A donor with mass ratio 20, m = 2, odd in z: a lower bound from the local energy, built term by term

An electron moves at distance r from a charge 1 fixed at the origin, and at distance ρ from the z axis. Its mass is 20 along z and 1 across, so throughout, the z terms of ∇² and of products of gradients are divided by 20. E is the lowest level with angular momentum 2 about the z axis that is odd in z. In the crystal's effective atomic units
  H = −∇²/2 + V, with V = −1/r.
A large variational calculation gives E ≈ −0.0597271 (computed), and the continuum for this symmetry starts at 0. The task is to prove a lower bound without a basis set.

The configurations are 0 ≤ ρ ≤ r. The lowest state is unique and has no nodes beyond those that its symmetry forces, so it is χ times a function of r and ρ, where χ = (x + iy)²z. As ∇²χ = 0, ∇²(χf) = χΔf, where Δf = ∇²f + 2∇χ·∇f/χ. Then
  |∇r|² = 1/20 + 19ρ²/(20r²), |∇ρ|² = 1, ∇r·∇ρ = ρ/r, Δr = 61/(10r) − 19ρ²/(20r³), Δρ = 5/ρ.

The local energy of φ = χ exp(−S) is
  W = Hφ/φ = V + ΔS/2 − |∇S|²/2.
For any state ψ of this form, integration by parts gives ⟨ψ|H − W|ψ⟩ = ∫|∇ψ − ψ∇φ/φ|²/2 ≥ 0, so E ≥ inf W (Barta's inequality). Here S must be finite inside the region. It may have cusps, but no kink across a surface, which would add a delta function to W. W is concave in the coefficients of S, so optimizing them is a convex problem with one constraint for each configuration, and only a few constraints are active. Adding a multiple of f to S changes W at the rate Δf/2 − ∇S·∇f. It can raise the best bound by at most its coefficient times the sum of these rates, weighted by the active constraints' Lagrange multipliers. Limits are for ε → 0⁺. Where W diverges, the constraint is that its leading coefficient is not negative, and the rates are those of that coefficient. The rates use the printed coefficients. Multipliers and optimized values are only computed. The multipliers add up to 1, apart from those where W diverges, and negligible ones are left out. “Proved” means that W ≥ the bound, with its denominators cleared, was verified rigorously for all configurations by Bernstein subdivision. Proved bounds are rounded down, and the gaps and their percentages come from the bounds and E as printed.

Start with S = αr, for which
  W = (61α − 20)/(20r) − 19αρ²/(40r³) − α²/40 − 19α²ρ²/(40r²).
With α = 0.39, E ≥ −0.0761 is proved, which leaves a gap of 0.016 to the computed E.
At the optimum, the active constraints are:
  (1) r = 5, ρ = 5 (perpendicular to the axis): W = −0.5α² + 0.515α − 0.2, multiplier 0.75
  (2) r = 1/ε, ρ = 1/ε (far away, perpendicular to the axis): W → −α²/2, multiplier 0.25
Constraint (1) lies on r = ρ, where
  W = (103α − 40)/(40ρ) − α²/2.

Each new term comes from a scan of simple ones, with constants sized from the variational wave function. Every candidate in turn is added, with all the coefficients roughly optimized, and one is picked by how much of the gap it closes, with a penalty for a long Δf. The other candidates shown are sampled afterwards, favouring those that gain, but leaving out any that beat it or nearly tie. Pairs of the candidates shown are tried too, though some may be skipped. A pair is kept only if it looks clearly better than those tried that include the term picked and have no tiny coefficient. The search also tries dropping a term that it added earlier, or changing any constant in it. These tries are reported only when they are adopted.

Round 1. About 60 candidates are tried for a term βf, including these:
  f = rρ²/(30 + r), Δf = 12r/(30 + r) + 101ρ²/(10r(30 + r)) − 19ρ⁴/(20r³(30 + r)) − 19ρ⁴/(20r²(30 + r)²) − 51ρ²/(5(30 + r)²) + rρ²/(10(30 + r)³) + 19ρ⁴/(10r(30 + r)³). It makes ε²W → −2β² at r = 1/ε, ρ = 1/ε, so β = 0.
  f = r/(300 + ρ²), Δf = 61/(10r(300 + ρ²)) − 19ρ²/(20r³(300 + ρ²)) − 12r/(300 + ρ²)² − 4ρ²/(r(300 + ρ²)²) + 8rρ²/(300 + ρ²)³. It makes ε²W → −2β²/446265625 at r = 1/ε + 5, ρ = 5, so β = 0.
  f = ρ⁴/r³, Δf = 32ρ²/r³ − 417ρ⁴/(10r⁵) + 57ρ⁶/(4r⁷).
  f = ρ²/r, Δf = 12/r − 10ρ²/r³ + 57ρ⁴/(20r⁵).
  f = ρ², Δf = 12. It makes ε²W → −2β² at r = 1/ε, ρ = 1/ε, so β = 0.
With all the coefficients optimized again:
  f | rates at (1), (2) | weighted sum | best β | bound
  ρ⁴/r³ | 0.065, −0.39 | −0.049 | −0.048 | −0.0733
  ρ²/r | 0.095, −0.39 | −0.026 | −0.059 | −0.0741
Keep ρ⁴/r³, so that S = αr + βρ⁴/r³.
With β = −0.05 and α = 0.433, E ≥ −0.0734 is proved, which leaves a gap of 0.014.
At the optimum, the active constraints are:
  (1) r = 1/ε, ρ = 1/ε (far away, perpendicular to the axis): W → −α²/2 − αβ − β²/2, multiplier 1
  (2) r = 1.04ε, ρ = ε (at the origin, at 74° to the axis): the coefficient of 1/ε in W, multiplier 0.15

Round 2. About 60 candidates are tried for a term γf, including these:
  f = ρ⁴/(r³(3 + r)), Δf = 32ρ²/(r³(3 + r)) − 417ρ⁴/(10r⁵(3 + r)) + 57ρ⁶/(4r⁷(3 + r)) − 69ρ⁴/(5r⁴(3 + r)²) + 133ρ⁶/(20r⁶(3 + r)²) + ρ⁴/(10r³(3 + r)³) + 19ρ⁶/(10r⁵(3 + r)³).
  f = ρ⁴/(300 + r²), Δf = 32ρ²/(300 + r²) − 283ρ⁴/(10(300 + r²)²) + 2r²ρ⁴/(5(300 + r²)³) + 38ρ⁶/(5(300 + r²)³). It makes ε²W → −2γ² at r = 1/ε, ρ = 1/ε, so γ = 0.
  f = ρ⁴/(r³(30 + r)), Δf = 32ρ²/(r³(30 + r)) − 417ρ⁴/(10r⁵(30 + r)) + 57ρ⁶/(4r⁷(30 + r)) − 69ρ⁴/(5r⁴(30 + r)²) + 133ρ⁶/(20r⁶(30 + r)²) + ρ⁴/(10r³(30 + r)³) + 19ρ⁶/(10r⁵(30 + r)³).
  f = r/(100 + ρ²), Δf = 61/(10r(100 + ρ²)) − 19ρ²/(20r³(100 + ρ²)) − 12r/(100 + ρ²)² − 4ρ²/(r(100 + ρ²)²) + 8rρ²/(100 + ρ²)³. It makes ε²W → −2γ²/9765625 at r = 1/ε + 5, ρ = 5, so γ = 0.
  f = ρ²/(30 + ρ), Δf = 12/(30 + ρ) − 9ρ/(30 + ρ)² + 2ρ²/(30 + ρ)³.
  f = ρ⁴/(100 + r²), Δf = 32ρ²/(100 + r²) − 283ρ⁴/(10(100 + r²)²) + 2r²ρ⁴/(5(100 + r²)³) + 38ρ⁶/(5(100 + r²)³). It makes ε²W → −2γ² at r = 1/ε, ρ = 1/ε, so γ = 0.
With all the coefficients optimized again:
  f | rates at (1), (2) | weighted sum | best γ | bound
  ρ⁴/(r³(3 + r)) | 0, 0.83 | 0.12 | 1.0 | −0.0649
  ρ⁴/(r³(30 + r)) | 0, 0.083 | 0.012 | 7.3 | −0.0667
  ρ²/(30 + ρ) | −0.38, 0 | −0.38 | −0.23 | −0.0677
Keep ρ⁴/(r³(3 + r)), so that S = αr + βρ⁴/r³ + γρ⁴/(r³(3 + r)).
With γ = 1, β = −0.42 and α = 0.776, E ≥ −0.065 is proved, which leaves a gap of 0.0053.
At the optimum, the active constraints are:
  (1) r = 8.6, ρ = 8.6 (perpendicular to the axis): multiplier 0.72
  (2) r = 6, ρ = 5 (at 56° to the axis): multiplier 0.28

Round 3. About 55 candidates are tried for a term δf, including these:
  f = ln(100 + r²), Δf = 123/(10(100 + r²)) − r²/(5(100 + r²)²) − 19ρ²/(5(100 + r²)²).
  f = ρ²/r.
  f = r², Δf = 123/10. It makes ε²W → −δ²/10 at r = 1/ε, ρ = 0, so δ = 0.
  f = ln(20 + r² − ρ²), Δf = 3/(10(20 + r² − ρ²)) − r²/(5(20 + r² − ρ²)²) + ρ²/(5(20 + r² − ρ²)²).
With all the coefficients optimized again:
  f | rates at (1), (2) | weighted sum | best δ | bound
  ln(100 + r²) | −0.00694, 0.0207 | 0.00080 | 2.0 | −0.0640
  ρ²/r | −0.0963, 0.250 | 0.00066 | no gain (meaning under about 1% of what is left to gain)
  ln(20 + r² − ρ²) | 0.0075, −0.0033 | 0.0045 | 1.2 | −0.0620
Keep ln(20 + r² − ρ²), so that S = αr + βρ⁴/r³ + γρ⁴/(r³(3 + r)) + δ ln(20 + r² − ρ²).
With δ = 1.2, γ = 0.6, β = −0.23 and α = 0.58, E ≥ −0.0621 is proved, which leaves a gap of 0.0024.
At the optimum, the active constraints are:
  (1) r = 6.3, ρ = 5.75 (at 66° to the axis): multiplier 0.55
  (2) r = 140.2, ρ = 140 (at 87° to the axis): multiplier 0.29
  (3) r = 4.8, ρ = 4.8 (perpendicular to the axis): multiplier 0.16

Round 4. Try other constants in the term ρ⁴/(r³(3 + r)), written as ρ⁴/(r³(k + r)):
  k = 0.5: −0.06462
  k = 1: −0.06345
  k = 10: −0.06084
  k = 20: −0.06100
Keep k = 10, so that S = αr + βρ⁴/r³ + γρ⁴/(r³(10 + r)) + δ ln(20 + r² − ρ²).
With δ = 1.2, γ = 0.7, β = −0.206 and α = 0.551, E ≥ −0.06088 is proved, which leaves a gap of 0.0012.
At the optimum, the active constraints are:
  (1) r = 10.65, ρ = 10.3 (at 75° to the axis): multiplier 0.74
  (2) r = 4.93, ρ = 4.25 (at 60° to the axis): multiplier 0.2
  (3) r = 6, ρ = 6 (perpendicular to the axis): multiplier 0.06

Round 5. About 50 candidates are tried for a term ηf, including these:
  f = ρ²/r.
  f = ρ²/(3 + r)², Δf = 12/(3 + r)² − 101ρ²/(5r(3 + r)³) + 19ρ⁴/(10r³(3 + r)³) + 57ρ⁴/(10r²(3 + r)⁴) + 3ρ²/(10(3 + r)⁴).
  f = ρ⁴/(10 + r)³, Δf = 32ρ²/(10 + r)³ − 423ρ⁴/(10r(10 + r)⁴) + 57ρ⁶/(20r³(10 + r)⁴) + 57ρ⁶/(5r²(10 + r)⁵) + 3ρ⁴/(5(10 + r)⁵).
  f = ρ²/(30 + r)², Δf = 12/(30 + r)² − 101ρ²/(5r(30 + r)³) + 19ρ⁴/(10r³(30 + r)³) + 57ρ⁴/(10r²(30 + r)⁴) + 3ρ²/(10(30 + r)⁴).
  f = ρ⁴/(r³(3 + r)).
One more from the sample is left out, because its weighted sum of rates is unreliable.
With all the coefficients optimized again:
  f | rates at (1), (2), (3) | weighted sum | best η | bound
  ρ²/r | −0.0950, 0.324, 0.0318 | −0.0036 | −0.086 | −0.06072
  ρ²/(3 + r)² | −0.00468, 0.0170, −0.00316 | −0.00025 | −2.1 | −0.06061
  ρ⁴/(10 + r)³ | −0.0096, 0.041, 0.027 | 0.0027 | no gain
  ρ²/(30 + r)² | −0.000733, 0.00236, 0.000644 | −0.000032 | no gain
  ρ⁴/(r³(3 + r)) | −0.00550, 0.0233, −0.00757 | 0.00014 | no gain
Keep ρ²/(3 + r)², so that S = αr + βρ⁴/r³ + γρ⁴/(r³(10 + r)) + δ ln(20 + r² − ρ²) + ηρ²/(3 + r)².
With η = −2, δ = 0.9, γ = 3.8, β = −0.37 and α = 0.6924, E ≥ −0.06065 is proved, which leaves a gap of 0.00092.
At the optimum, the active constraints are:
  (1) r = 9.75, ρ = 9.44 (at 76° to the axis): multiplier 0.86
  (2) r = 4.7, ρ = 3.8 (at 54° to the axis): multiplier 0.13
  (3) r = 2.7, ρ = 2.7 (perpendicular to the axis): multiplier 0.01

Round 6. Try other constants in the term ln(20 + r² − ρ²), written as ln(k + r² − ρ²):
  k = 3: −0.06177
  k = 10: −0.06104
  k = 50: −0.06045
  k = 100: −0.06112
Keep k = 50, so that S = αr + βρ⁴/r³ + γρ⁴/(r³(10 + r)) + δ ln(50 + r² − ρ²) + ηρ²/(3 + r)².
With η = −1.8, δ = 2.26, γ = 3.31, β = −0.337 and α = 0.6693, E ≥ −0.06048 is proved, which leaves a gap of 0.00075.
At the optimum, the active constraints are:
  (1) r = 7.8, ρ = 7.8 (perpendicular to the axis): multiplier 0.44
  (2) r = 13.36, ρ = 12.7 (at 72° to the axis): multiplier 0.3
  (3) r = 9, ρ = 7.6 (at 58° to the axis): multiplier 0.18
  (4) r = 3.7, ρ = 3 (at 54° to the axis): multiplier 0.06
  (5) r = 2.7, ρ = 2.7 (perpendicular to the axis): multiplier 0.02

Round 7. About 45 candidates are tried for a term ζf, including these:
  f = ln(3 + r² − ρ²), Δf = (9 + r² − ρ²)/(10(3 + r² − ρ²)²).
  f = ρ⁴/(10 + r)³.
  f = ln(20 + r² − ρ²).
  f = ln(30 + r²), Δf = 123/(10(30 + r²)) − r²/(5(30 + r²)²) − 19ρ²/(5(30 + r²)²).
With all the coefficients optimized again:
  f | rates at (1), (2), (3), (4), (5) | weighted sum | best ζ | bound
  ln(3 + r² − ρ²) | 0.05, −0.010, −0.013, −0.0078, 0.05 | 0.017 | 0.018 | −0.06026
  ρ⁴/(10 + r)³ | 0.0082, −0.027, 0.036, 0.035, 0.031 | 0.0047 | 0.016 | −0.06041
  ln(20 + r² − ρ²) | 0.0075, −0.0045, −0.0070, −0.00074, 0.0075 | 0.00080 | 0.28 | −0.06034
  ln(30 + r²) | −0.0106, −0.0173, 0.00677, 0.0915, 0.0994 | −0.0012 | −0.079 | −0.06040
Keep ln(3 + r² − ρ²), so that S = αr + βρ⁴/r³ + γρ⁴/(r³(10 + r)) + δ ln(50 + r² − ρ²) + ηρ²/(3 + r)² + ζ ln(3 + r² − ρ²).
With ζ = 0.02, η = −1.7, δ = 2.12, γ = 3.23, β = −0.332 and α = 0.661, E ≥ −0.06028 is proved, which leaves a gap of 0.00055.

So far, S = 0.661r − 0.332ρ⁴/r³ + 3.23ρ⁴/(r³(10 + r)) + 2.12 ln(50 + r² − ρ²) − 1.7ρ²/(3 + r)² + 0.02 ln(3 + r² − ρ²)
gives E ≥ −0.06028. The gap is 3.4% of the first one, and 0.93% of the binding energy. Optimized, all the terms give −0.06026, and leaving out one that was added earlier would give:
  without ρ⁴/r³: −0.0654
  without ρ⁴/(r³(10 + r)): −0.0733
  without ln(50 + r² − ρ²): −0.0618
  without ρ²/(3 + r)²: −0.06075

The search went further. Those steps are left out, as each gained little or was not proved, but they did lead to a better bound. The best one proved is E ≥ −0.06019, which leaves a gap of 0.00046, and comes from
  S = 0.6719r − 0.3476ρ⁴/r³ + 3.46ρ⁴/(r³(10 + r)) + 2.04 ln(50 + r² − ρ²) − 1.8ρ²/(3 + r)² + 0.02 ln(3 + r² − ρ²) + 3ρ⁴/(30 + r)⁴.